Moment hierarchy for the spin-1 Heisenberg model on a five-coordinated hexagonal net, J = (1, 0.4, 1)

Spins 1 sit on an infinite five-coordinated hexagonal net. Its 3D cell has six sites (A1 to A6), and A5(−1,−1,0) is A5 shifted by (−1,−1,0) cells. Each cell's 15 bonds form three symmetry classes:
class 1, J₁ = 1: A1–A3, A2–A6, A4–A5 (making dimers)
class 2, J₂ = 0.4: A1–A2, A1–A5(−1,−1,0), A2–A4(0,−1,−1), A3–A4, A3–A6(−1,0,0), A5–A6(0,0,1) (making chains)
class 3, J₃ = 1: A1–A2(0,0,1), A1–A5(−1,−1,−1), A2–A4(0,−1,0), A3–A4(0,0,−1), A3–A6(−1,0,1), A5–A6 (making chains)
H = Σ J Sᵢ·Sⱼ counts each bond once, with ħ = 1. Bound the ground-state energy per site, e.

Bounds and proved ranges are rounded outwards (lower ends down, upper ends up), and a tiny safety margin can shift even round values. Gaps and percentages come from the printed numbers.

Let c₁, c₂, c₃ be the means of ⟨S·S⟩ over each class. Then e = 0.5 c₁ + 0.4 c₂ + c₃. Squares give a first bound. Their four-spin terms cancel by S×S = iS, and an unbonded pair is given its extreme S·S.
Let S be A1's spin, and L₁ the spin of A3, L₂ the sum over A2, A5(−1,−1,0) and L₃ the sum over A2(0,0,1), A5(−1,−1,−1). For U = −4.63 S − L₁ − 0.37 L₂ − L₃ + iS×(L₁ + 0.37 L₂ + L₃) and V = 4.63 + S·(L₁ + 0.37 L₂ + L₃),
  0 ≤ U†·U + V² = 64.3107 + 24.78 S·L₁ + 9.8679 S·L₂ + 24.78 S·L₃ + 3L₁² + 2.22 L₁·L₂ + 6L₁·L₃ + 0.4107 L₂² + 2.22 L₂·L₃ + 3L₃².
On average S·L₁ = c₁, S·L₂ = 2c₂, S·L₃ = 2c₃, L₁² = 2, L₁·L₂ ≤ 2, L₁·L₃ ≤ 2, L₂² ≤ 6, L₂·L₃ ≤ 4 and L₃² ≤ 6, so 24.78 c₁ + 19.7358 c₂ + 49.56 c₃ ≥ −116.0949.
Multiplying by 0.02018 gives e ≥ −2.3428 + R, with the remainder R = −0.00007 c₁ + 0.00174 c₂ − 0.00013 c₃ (rounded away from zero). Since c₁ ≤ 1, c₂ ≥ −2 and c₃ ≤ 1, R ≥ −0.00368. So e ≥ −2.3465.

Any state bounds e from above. These repeat a unit along the given cell vectors, perhaps with commuting or disjoint gates on top, so that interval arithmetic can evaluate them on the infinite lattice.
optimized unit | repeated by | e ≤
six unentangled spins | (1,0,0) (0,1,0) (0,0,1) | −1.9 + 10⁻⁶
six spins with 15 commuting gates exp(−iθSᶻSᶻ), one a bond, in local axes | (1,0,0) (0,1,0) (0,0,1) | −2.1329
two 9-site clusters | (1,0,0) (0,1,0) (0,0,3) | −2.0363
two 9-site clusters joined by six 3-site gates | (1,0,0) (0,1,0) (0,0,3) | −2.1243

The matrix ⟨P†Q⟩ over any list of operators is positive semidefinite in every state. A ground state averaged over symmetries keeps its energy, so entries can be equated under translations and 12 point operations, and many vanish or coincide by spin symmetries and time reversal. Optimizing over the remaining entries, or moments, is a semidefinite program, whose dual certificate is verified in interval arithmetic. The list is centred on A1, with 1 included, and reach is the sum of an operator's sites' distances from the centre, in bonds. For example, with A1, A3, A2 as sites 0 to 2, the matrix's real part, summed over components, includes
P \ Q | S₀ | S₁ | S₂ | iS₀×S₁ | iS₀×S₂
S₀ | 2 | c₁ | c₂ | −c₁ | −c₂
S₁ | c₁ | 2 | ⟨S₁·S₂⟩ | c₁ | 0
S₂ | c₂ | ⟨S₁·S₂⟩ | 2 | 0 | c₂
iS₀×S₁ | −c₁ | c₁ | 0 | 4 − c₁ − ⟨(S₀·S₁)²⟩ | 2⟨S₁·S₂⟩ − Re⟨(S₀·S₁)(S₀·S₂)⟩
iS₀×S₂ | −c₂ | 0 | c₂ | 2⟨S₁·S₂⟩ − Re⟨(S₀·S₁)(S₀·S₂)⟩ | 4 − c₂ − ⟨(S₀·S₂)²⟩

rung | operators added (how many) | moments | e ≥ | relative gap to −2.1329 | uncertified c₁, c₂, c₃ | seconds
1 | Sᵢ to reach 1 (6) | 9 | −3.8001 | 78% | −2.00, −2.00, −2.00 | <0.1
2 | Sᵢ to reach 3 (57) | 124 | −3.8001 | 78% | −2.00, −2.00, −2.00 | <0.1
3 | Sᵢ·Sⱼ on bonds to reach 3 (25) | 219 | −3.8001 | 78% | −2.00, −2.00, −2.00 | <0.1
4 | Sᵢ×Sⱼ on bonds to reach 3 (25) | 388 | −2.2568 | 5.8% | −1.23, −1.02, −1.23 | 0.1
5 | rank-2 SᵢSⱼ on bonds to reach 3 (25) | 388 | −2.2568 | 5.8% | −1.23, −1.02, −1.23 | 0.1
6 | products of spins two steps apart to reach 2 (78) | 1103 | −2.2093 | 3.6% | −1.21, −0.98, −1.21 | 0.7
7 | three-spin products to reach 2 (40) | 1387 | −2.2072 | 3.5% | −1.21, −0.98, −1.21 | 1
8 | Sᵢ to reach 4 (121); Sᵢ·Sⱼ on bonds to reach 5 (85); Sᵢ×Sⱼ on bonds to reach 5 (85) | 4488 | −2.1953 | 2.9% | −1.20, −0.97, −1.21 | 20
Rank 2 is the symmetric traceless part of the tensor product, and pairs two steps apart get all three products. Three-spin products live on connected triples, as Sᵢ(Sⱼ·Sₖ) and Sᵢ·(Sⱼ×Sₖ). The levels of a two-arm star require 2c₂ ≥ −3, but rungs 1, 2 and 3 have −4.00, −4.00 and −4.00. Rung 4 has −2.04.

Starting from rung 7's −2.2072, each group of operators is either dropped or extended by one shell, and the extensions' gains were used to choose rung 8:
operators | e ≥ if dropped | next reach (how many) | moments | e ≥ if extended
Sᵢ | −2.3316 | 4 (121) | 2495 | −2.2004
Sᵢ·Sⱼ on bonds | −2.2278 | 5 (85) | 2052 | −2.2071
Sᵢ×Sⱼ on bonds | −2.2765 | 5 (85) | 2715 | −2.2004
rank-2 SᵢSⱼ on bonds | −2.2072 | not run | – | –
products of spins two steps apart | −2.2414 | not run | – | –
three-spin products | −2.2093 | 3 (120) | 2860 | −2.2060
Dropping Sᵢ costs most, 0.1244 or 167% of that rung's gap.

Rung 8 raises the −2.3465 worked out above to −2.1953, with a separate certificate that isn't printed. So −2.1953 ≤ e ≤ −2.1329, which is 0.2329 to 0.2953 below the unentangled state's −1.9. Quantum Monte Carlo on 960 sites at temperature 1/20 gives an uncertified −2.1654 ± 0.0004, 48% of the way from the lower bound to the upper. Minimizing and maximizing a mean under rung 7 and e ≤ −2.1329 bounds it too.
symmetry-averaged mean | rung 8, uncertified | best trial state | proved range
c₁ | −1.200 | −1.161 | −1.480 to −0.864
c₂ | −0.974 | −0.977 | −1.188 to −0.647
c₃ | −1.206 | −1.161 | −1.341 to −1.014
S·S on A1–A4(0,−1,0) (2 steps) | 0.876 | not run | 0.555 to 0.991
S·S on A1–A1(0,0,1) (2 steps) | 0.878 | not run | 0.556 to 0.996
S·S on A1–A3(0,−1,0) (3 steps) | −0.855 | not run | −1.239 to −0.282
S·S on A1–A2(0,0,−1) (3 steps) | −0.851 | not run | not run
S·S on A1–A4(0,−1,−2) (4 steps) | 0.859 | not run | not run

At other values of J₂, rung 7 and a state with commuting gates, its repeating unit and angles chosen afresh for each row, give these bounds, beside the rung's uncertified means:
J₂ | e ≥ | e ≤ | relative gap | c₁ | c₂ | c₃ | S·S on A1–A4(0,−1,0)
−0.2 | −2.0171 | −1.9387 | 4.0% | −1.24 | 0.81 | −1.24 | −0.83
0 | −1.8847 | −1.7696 | 6.5% | −1.25 | 0.00 | −1.26 | 0.00
0.2 | −2.0222 | −1.9438 | 4.0% | −1.23 | −0.86 | −1.23 | 0.82
0.6 | −2.4105 | −2.3339 | 3.3% | −1.18 | −1.05 | −1.19 | 0.91
0.8 | −2.6263 | −2.5442 | 3.2% | −1.15 | −1.10 | −1.17 | 0.93
1.2 | −3.0833 | −2.9857 | 3.3% | −1.10 | −1.18 | −1.12 | 0.93